One hole at infinite repulsion on a graph of six sites and twelve bonds

Five electrons, at most one to a site, move with the hopping T for each spin, whose one-particle matrix is also called T. For this Hamiltonian H, enclose the lowest eigenvalue E₀, and compare it with the fully polarized states, for
  (a) T = (3c₁†c₂ + 3c₁†c₃ + c₂†c₃ + c₂†c₄ + 2c₂†c₅ + 3c₂†c₆ + c₃†c₄ + 3c₃†c₅ + 2c₃†c₆ + c₄†c₅ + c₄†c₆ + 2c₅†c₆ + h.c.)
  (b) T = (3c₁†c₂ + 3c₁†c₃ + 3c₂†c₃ + 3c₂†c₄ + 3c₂†c₅ + 3c₂†c₆ + 3c₃†c₄ + 3c₃†c₅ + 3c₃†c₆ + c₄†c₅ + c₄†c₆ + c₅†c₆ + h.c.)
  (c) T = (2c₁†c₂ + 3c₁†c₃ + 3c₂†c₃ + 3c₂†c₄ + c₂†c₅ + c₂†c₆ + 3c₃†c₄ + c₃†c₅ + c₃†c₆ + 2c₄†c₅ + 2c₄†c₆ + 3c₅†c₆ + h.c.)
  (d) T = (c₁†c₂ + c₁†c₃ + c₂†c₃ + 3c₂†c₄ + 3c₂†c₅ + 3c₂†c₆ + 3c₃†c₄ + 3c₃†c₅ + 3c₃†c₆ + 3c₄†c₅ + 3c₄†c₆ + 3c₅†c₆ + h.c.)

Bounds are rounded outwards (lower ones down, upper ones up). Percentages come from the rounded numbers as printed.

(a) Split a state by the hole's site. Each hop maps one part unitarily onto another, so by Cauchy–Schwarz the energy is at least that of one particle whose amplitudes are the parts' norms, with every hopping negative (Nagaoka). For a positive vector, the least ratio of image to vector bounds that matrix from below. The negative hoppings map (14, 19, 19, 9, 17, 17) to (−114, −155, −155, −72, −138, −138), so E₀ ≥ −155/19 ≥ −8.1579.

Among polarized electrons the hole moves with −T. Here −T already has only negative hoppings, so a polarized state is a ground state. The amplitudes (5, 7, 7, 3, 6, 6) go to (−42, −55, −55, −26, −50, −50), and ⟨H⟩ = −1658/204 = −829/102 ≤ −8.1274.

Hence −8.1579 ≤ E₀ ≤ −8.1274, a gap of 0.38% of the trial energy's depth below the spectrum's mean (at 0). Numerically (uncertified) E₀ ≈ −8.1333, so the lower bound has 81% of the slack.

(b) The negative hoppings map (14, 25, 25, 17, 17, 17) to (−150, −270, −270, −184, −184, −184), so E₀ ≥ −184/17 ≥ −10.8236.

Here −T already has only negative hoppings, so a polarized state is a ground state. The amplitudes (5, 9, 9, 6, 6, 6) go to (−54, −96, −96, −66, −66, −66), and ⟨H⟩ = −3186/295 = −54/5 = −10.8.

Hence −10.8236 ≤ E₀ ≤ −10.8, a gap of 0.22% of the trial energy's depth below the spectrum's mean (at 0). Numerically E₀ ≈ −10.8016, so the lower bound has 93% of the slack.

(c) The negative hoppings map (14, 23, 24, 23, 16, 16) to (−118, −201, −212, −205, −141, −141), so E₀ ≥ −205/23 ≥ −8.9131.

Here −T already has only negative hoppings, so a polarized state is a ground state. The amplitudes (4, 7, 7, 7, 5, 5) go to (−35, −60, −64, −62, −43, −43), and ⟨H⟩ = −1872/213 = −624/71 ≤ −8.7887.

Hence −8.9131 ≤ E₀ ≤ −8.7887, a gap of 1.4% of the trial energy's depth below the spectrum's mean (at 0). Numerically E₀ ≈ −8.7935, so the lower bound has 96% of the slack.

(d) The negative hoppings map (3, 16, 16, 18, 18, 18) to (−32, −181, −181, −204, −204, −204), so E₀ ≥ −34/3 ≥ −11.3334.

Here −T already has only negative hoppings, so a polarized state is a ground state. The amplitudes (1, 6, 6, 7, 7, 7) go to (−12, −70, −70, −78, −78, −78), and ⟨H⟩ = −2490/220 = −249/22 ≤ −11.3181.

Hence −11.3334 ≤ E₀ ≤ −11.3181, a gap of 0.14% of the trial energy's depth below the spectrum's mean (at 0). Numerically E₀ ≈ −11.3224, so the lower bound has 72% of the slack.